Bounds from closed walks for the mass-imbalanced Hubbard model on a two-dimensional net with four-rings, hexagons and three sites per cell at n = 1

Spin-½ electrons move on an infinite two-dimensional lattice with sites A, B and C in each cell. Each cell's bonds, with the far end's cell offset in brackets, are of two types:
  α: A–B, A–C, A–B(1,0), A–C(1,0), with t↑ = 1, t↓ = 0.4
  β: A–A(1,1), with t↑ = 2, t↓ = 0.8
Coordination numbers are 6 for A, and 2 for B and C.

  H = Σ_bonds [−t↑ T↑_ij − t↓ T↓_ij] + Σ_sites U d_i,

with T↑_ij = c†_i↑ c_j↑ + h.c., T↓_ij = c†_i↓ c_j↓ + h.c., n_i = n_i↑ + n_i↓ and d_i = n_i↑ n_i↓. Here U = 8. There is n = 1 electron per site, with any magnetization, and e is the ground-state energy per site. What do closed walks prove about e and ⟨d⟩?

Bounds are rounded outwards (lower ones down, upper ones up). Gaps come from the printed bounds, as does the percentage after “at least”, which is rounded down.

The Langer–Mattis bound. The lattice is bipartite, so averaging over particle–hole conjugation makes every ⟨n_iσ⟩ = ½. Then b_iσ = (2n_i,−σ − 1)c_iσ has {b, b†} = 1 and ⟨{c, b†}⟩ = 0, so c and b obey Pauli's principle as two orbitals would. Since d = (c†b + b†c)/4 + n_σ/2, H is quadratic in them apart from U/4 per site, and a level ε of the spin-up hopping matrix gives the block [[ε, 10/7], [10/7, 0]] for spin up and 0.4 times that for spin down, with U shared in the ratio of the hoppings. Filling the negative levels gives
  e ≥ 2 − avg √(0.49ε² + 4),
where avg is the mean over that matrix's spectrum. The Fermi sea of the mean hopping in a staggered magnetic field ±Δ has ⟨d_i⟩ = ¼ − m_i², m_i being its staggered shift of ⟨n_i↑⟩. With |U|m² ≥ 2Δm − Δ²/|U|,
  e ≤ 2 + Δ²/8 − avg √(0.49ε² + Δ²).

At wave vector k the levels solve ε³ + (4 cos(k₁ + k₂))ε² − (4 + 4 cos k₁)ε = 0. Let w count the walks of j steps to each site, weighted by the product of their t. Then Σw², averaged over the start, is M_2j = avg ε^2j.
  From A, by j:
    1: 2 on A(−1,−1), A(1,1); 1 on B, C, B(1,0), C(1,0). Σw² = 12.
    2: 12 on A; 4 on A(−2,−2), A(2,2); 2 on B(−1,−1), C(−1,−1), A(−1,0), B(0,−1), C(0,−1), A(1,0), B(1,1), C(1,1), B(2,1), C(2,1). Σw² = 216.
    3: 40 on A(−1,−1), A(1,1); 14 on 4 sites; 8 on 6 sites; 4 on 8 sites; 2 on 4 sites. Σw² = 4512.
    4: 216 on A; 112 on A(−2,−2), A(2,2); 64 on A(−1,0), A(1,0); 48 on 8 sites; 24 on 4 sites; 16 on A(−4,−4), A(4,4); 8 on 16 sites; 4 on A(−2,0), A(2,0). Σw² = 102240.
    5: 848 on A(−1,−1), A(1,1); 288 on 6 sites; 280 on 4 sites; 136 on 8 sites; 68 on 4 sites; 64 on 4 sites; 32 on A(−5,−5), A(5,5); 24 on 12 sites; 16 on 8 sites; 4 on 4 sites. Σw² = 2443392.
  From B (and likewise C), by j:
    1: 1 on A(−1,0), A. Σw² = 2.
    2: 2 on A(−2,−1), A(−1,−1), B, C, A(0,1), A(1,1); 1 on B(−1,0), C(−1,0), B(1,0), C(1,0). Σw² = 28.
    3: 14 on A(−1,0), A; 4 on A(−3,−2), A(−2,−2), B(−1,−1), C(−1,−1), B(1,1), C(1,1), A(1,2), A(2,2); 2 on B(−2,−1), C(−2,−1), A(−2,0), B(0,−1), C(0,−1), B(0,1), C(0,1), A(1,0), B(2,1), C(2,1). Σw² = 560.
    4: 48 on 4 sites; 28 on B, C; 16 on 4 sites; 8 on 12 sites; 4 on 8 sites; 2 on 4 sites. Σw² = 12720.
    5: 280 on A(−1,0), A; 136 on 4 sites; 96 on 4 sites; 68 on A(−2,0), A(1,0); 56 on 8 sites; 24 on 4 sites; 16 on 8 sites; 8 on 16 sites; 4 on A(−3,0), A(2,0). Σw² = 307392.
    6: 1136 on 4 sites; 560 on B, C; 352 on 4 sites; 348 on 4 sites; 312 on 4 sites; 272 on 4 sites; 160 on 8 sites; 72 on 4 sites; 64 on 4 sites; 32 on 8 sites; 24 on 12 sites; 16 on 8 sites; 4 on 4 sites. Σw² = 7713664.
Carried on to j = 6, this gives M_2 = (12 + 2 × 2)/3 = 16/3, M_4 = (216 + 2 × 28)/3 = 272/3, M_6 = (4512 + 2 × 560)/3 = 5632/3, M_8 = (102240 + 2 × 12720)/3 = 42560, M_10 = 1019392 and M_12 ≈ 25354000. Numbers marked ≈ are rounded from exact fractions, which the later steps use.

In x = ε², the square root has negative even derivatives and positive odd ones. So Gauss's quadrature overestimates its mean, and Radau's, with an extra node at x = 0, underestimates it.
  One Gauss node, at M_2: e ≥ 2 − √(0.49 × 16/3 + 4) ≥ −0.5717.
  One Radau node, at M_4/M_2 = 17 with weight M_2²/M_4 = 16/51, and Δ = 3.7: 2 + 1.71125 − (35/51) × 3.7 − (16/51)√(0.49 × 17 + 13.69) gives e ≤ −0.3001.
More nodes are zeros of the orthogonal polynomials P_(j+1) = εP_j − a_j P_(j−1), with a_j = 16/3, 35/3, 5.4, 2924/315, 18500/2709, 227349/27047. An equation with ≈ has rounded coefficients, and the nodes solve the exact one. Each sum is of weight × square root, and its bound is certified from unrounded values.
  Gauss, to M_6: 5x² − 112x + 144 = 0 at 1.36944 and 21.03056; 0.79839 × 2.16126 + 0.20161 × 3.78219 ≈ 2.48806, so e ≥ −0.4881.
  Radau, to M_8, Δ = 3.7: 63x² − 1996x + 11756 = 0 at 7.81988 and 23.86266; 0.58036 × 3.70000 + 0.29175 × 4.18590 + 0.12789 × 5.03812 ≈ 4.01289, so e ≤ −0.3016.
  Gauss, to M_10: 301x³ − 11592x² + 102212x − 59200 = 0 at 0.622414, 12.394328 and 25.494886; 0.698720 × 2.074845 + 0.212408 × 3.173834 + 0.088872 × 4.061095 ≈ 2.484801, so e ≥ −0.4849.
  Radau, to M_12, Δ = 3.7: x³ − 46.917x² + 605.89x − 1765.2 ≈ 0 at 4.10303, 16.11132 and 26.70297; 0.51569 × 3.70000 + 0.26045 × 3.96238 + 0.16173 × 4.64592 + 0.06213 × 5.17440 ≈ 4.01292, so e ≤ −0.3016.
Walks of 16, 24 or 32 steps give −0.4846 ≤ e ≤ −0.3016, in <0.1 s. By Radau's rule the lower formula is at most −0.4845.

Anderson's bound instead spreads one cell of H − μN over equivalent terms of an operator h on the sites A00 B00 A10 B10 C10 A11, numbered from 1, and takes its lowest level over all particle numbers. Sites are named by position, so B10 is site B of cell (1,0). The best weights, at μ = 4, round to
  h = −0.19 T↓_12 − 1.08(T↓_14 + T↓_15)/2 − 0.33(T↓_34 + T↓_35)/2 − 0.8 T↓_16 − 0.62 T↑_12 − 2.64(T↑_14 + T↑_15)/2 − 0.74(T↑_34 + T↑_35)/2 − 2 T↑_16 + 7.23 d_1 − 0.09 d_3 + 0.86 d_6 + 0.15 d_2 + 15.85(d_4 + d_5)/2 − 3.61 n_1 + 0.04 n_3 − 0.43 n_6 − 0.08 n_2 − 7.92(n_4 + n_5)/2.
With 0, 1, 2, … electrons the lowest levels are about 0.00, −6.07, −10.03, −13.06, −13.88, −13.961, −13.963, −13.971, −13.90, −13.08, −10.04, −6.08, 0.00. The proved minimum gives e ≥ [−13.9713 + 4 × 3]/3 = −0.6571. A separate certificate, not shown, has less rounded coefficients, and its own minimum over all particle numbers gives −0.6547.
Below, U varies, and the best bounds' gap is relative to |upper bound|. Where it is lower, the upper bound is from a state with the down spins frozen on one sublattice.
U | Langer–Mattis | cluster | upper bound | gap
2 | −0.8458 | −1.1417 | −0.7295 | 16%
4 | −0.6845 | −0.9340 | −0.5107 | 34%
8 | −0.4846 | −0.6547 | −0.3016 | 61%
16 | −0.2938 | −0.3841 | −0.1597 | 84%
32 | −0.1584 | −0.2012 | −0.0820 | 93%
The cluster is better in no row. At large U the two formulas tend to −(392/75)/|U| and −(196/75)/|U|.

At U = 8, a Hartree–Fock state in a doubled cell (local spins up to 0.49, hardly any net spin, densities that differ by up to 0.16 on equivalent sites) improves the upper bound to −0.3380, so at least 19% of the gap between the two 32-step bounds lies on the upper side. Thus −0.4846 ≤ e ≤ −0.3380. The lower bound comes from walks of 32 steps, by a separate certificate that is not shown. Since e is concave in U with slope ⟨d⟩, the chord to U = 32 gives ⟨d⟩ ≥ (−0.1584 + 0.3380)/24 ≥ 0.007, and that to U = 2 gives ⟨d⟩ ≤ (−0.3380 + 0.8458)/6 ≤ 0.085. Uncertified, the lower formula's slope is 0.037, and the best trial state has 0.034.